Consistent marginals for the spin-(½, 1, ½) Heisenberg chain of linked triangles with single-ion anisotropy

Each cell n ∈ ℤ has spins aₙ, bₙ and cₙ of lengths ½, 1 and ½ (ħ = 1), and

H = Σₙ [−aₙ·bₙ − bₙ·cₙ − aₙ·cₙ + 2 cₙ·aₙ₊₁ − 0.25 (bᶻₙ)²].

Bound the ground-state energy per cell, e, by requiring a cluster's density matrix to look translation invariant.

Gaps and percentages come from the printed, rounded numbers, unless stated otherwise.

On the consecutive sites b₁, c₁, a₂, b₂, c₂, a₃, b₃ (written b₁…b₃), sharing each term equally among its copies gives

K = −(1/2) (a₂·b₂ + a₃·b₃ + b₁·c₁ + b₂·c₂) − a₂·c₂ + c₁·a₂ + c₂·a₃ − (1/12) [(bᶻ₁)² + (bᶻ₂)² + (bᶻ₃)²],

whose translates add up to H. The lowest sectors of K begin at −2.317 for total Sᶻ = 0 (96 states), −2.390762 for ±1 (83) and −2.250 for ±2 (53). So e ≥ −2.39077 (bounds are verified and rounded outwards). Averaged over translations, the true state has the same reduced density matrix (marginal) on b₁…b₂ and b₂…b₃, and minimizing ⟨K⟩ under that condition raises the bound to −2.38156. To see what matters, each row below requires one more operator to have the same mean on all its copies in the cluster. Each was picked for its gain and simplicity, from up to 13 tried at that step.

operator | copies' means in the previous optimal density matrix | e ≥ | part of the full gain so far | lost if only this row is dropped (from unrounded values)
(bᶻₙ)² | 0.947, 0.908, 0.947 | −2.38566 | 55% | 7%
bᶻₙcᶻₙaˣₙ₊₁bˣₙ₊₁ + bᶻₙcᶻₙaʸₙ₊₁bʸₙ₊₁ | −0.019, −0.024 | −2.38543 | 58% | 8%
aˣₙbˣₙ + aʸₙbʸₙ | 0.114, 0.103 | −2.38491 | 64% | 11%
bˣₙcˣₙ + bʸₙcʸₙ | 0.106, 0.112 | −2.38473 | 66% | under 0.1%
bˣₙcᶻₙaˣₙ₊₁bᶻₙ₊₁ + bʸₙcᶻₙaʸₙ₊₁bᶻₙ₊₁ | 0.067, 0.060 | −2.38442 | 69% | 9%
bₙ·cₙ | 0.414, 0.420 | −2.38429 | 70% | 6%
(bᶻₙ)²aᶻₙ₊₁bᶻₙ₊₁ | 0.309, 0.305 | −2.38386 | 75% | 5%

The multipliers of these conditions add terms that cancel between translates. Rounded, they give the certificate

K′ = −0.5 a₂·b₂ − 0.5 a₃·b₃ − 0.76 b₁·c₁ − 0.24 b₂·c₂ − a₂·c₂ + c₁·a₂ + c₂·a₃ − 0.04 (bᶻ₁)² − 0.19 (bᶻ₂)² − 0.02 (bᶻ₃)² + 0.3 (bᶻ₁cᶻ₁aˣ₂bˣ₂ + bᶻ₁cᶻ₁aʸ₂bʸ₂) − 0.3 (bᶻ₂cᶻ₂aˣ₃bˣ₃ + bᶻ₂cᶻ₂aʸ₃bʸ₃) + 0.18 (aˣ₂bˣ₂ + aʸ₂bʸ₂) − 0.18 (aˣ₃bˣ₃ + aʸ₃bʸ₃) − 0.02 (bˣ₁cˣ₁ + bʸ₁cʸ₁) + 0.02 (bˣ₂cˣ₂ + bʸ₂cʸ₂) + 0.16 (bˣ₁cᶻ₁aˣ₂bᶻ₂ + bʸ₁cᶻ₁aʸ₂bᶻ₂) − 0.16 (bˣ₂cᶻ₂aˣ₃bᶻ₃ + bʸ₂cᶻ₂aʸ₃bᶻ₃) + 0.2 (bᶻ₁)²aᶻ₂bᶻ₂ − 0.2 (bᶻ₂)²aᶻ₃bᶻ₃.

The lowest sectors of K′ begin at −2.381 for total Sᶻ = 0, −2.38387 for ±1 and −2.286 for ±2. So e ≥ −2.38387. The last row's −2.38386 uses the multipliers before rounding, and the full −2.38156 uses all the conditions, in separate certificates.

Matrix-product states of bond dimension χ give e ≤ −2.340 (χ = 2), −2.3663 (χ = 4) and −2.3677 (χ = 8 to 32). The best product state found has −2.0000, so the correlation energy is about 0.3677. The table's three lower bounds impose no condition, equal means for the terms of H, and equal marginals. The gap from the third to −2.3677 is given relative to the correlation energy.

best cluster tried of each length | states | no condition | terms of H | marginals | gap | time
a₁…a₂ | 24 | −2.575 | −2.575 | −2.575 | 56% | 0.4 s
a₁…b₂ | 72 | −2.485 | −2.417 | −2.416 | 13% | 0.07 s
a₁…c₂ | 144 | −2.545 | −2.416 | −2.416 | 13% | 0.1 s
b₁…b₃ | 432 | −2.39077 | −2.38565 | −2.38156 | 3.8% | 0.5 s
a₁…b₃ | 864 | −2.434 | −2.380 | −2.3739 | 1.7% | 2 s

Hence −2.3739 ≤ e ≤ −2.3677. The lower bound comes from the marginals on a₁…b₃, by a separate certificate that is not printed. On a₁…b₃, operators outside H close 50% of the gap left at −2.380.

uncertified mean (a selection) | optimum on 7 spins | on 8 | trial state
aₙ·bₙ | 0.417 | 0.419 | 0.417
bₙ·cₙ | 0.417 | 0.420 | 0.417
aₙ·cₙ | 0.185 | 0.175 | 0.171
cₙ·aₙ₊₁ | −0.565 | −0.563 | −0.563
(bᶻₙ)² | 0.930 | 0.936 | 0.955
bᶻₙcᶻₙaˣₙ₊₁bˣₙ₊₁ + bᶻₙcᶻₙaʸₙ₊₁bʸₙ₊₁ | −0.020 | −0.020 | −0.018
aˣₙbˣₙ + aʸₙbʸₙ | 0.107 | 0.100 | 0.080
bˣₙcˣₙ + bʸₙcʸₙ | 0.107 | 0.102 | 0.080

The optimum has entropy 1.16 bits on b₁…b₃ but 1.55 on b₁…b₂, a drop that no translation-invariant state can have. On a₁…b₃ the drop is 0.28 bits.

With coefficient g on O = (bᶻₙ)², equal marginals within a₁…b₃ and freshly optimized trial states with χ ≤ 16 give:

g | e ≥ | e ≤ | product state | gap | ⟨O⟩ at the optimum | in the trial state
−0.125 | −2.2603 | −2.2502 | −1.8750 | 2.7% | 0.868 | 0.918
−0.25 | −2.3739 | −2.3677 | −2.0000 | 1.7% | 0.936 | 0.955
−0.375 | −2.4927 | −2.4881 | −2.1250 | 1.3% | 0.961 | 0.969
−0.5 | −2.6136 | −2.6097 | −2.2500 | 1.1% | 0.973 | 0.977
−0.75 | −2.8582 | −2.8550 | −2.5000 | 0.90% | 0.982 | 0.984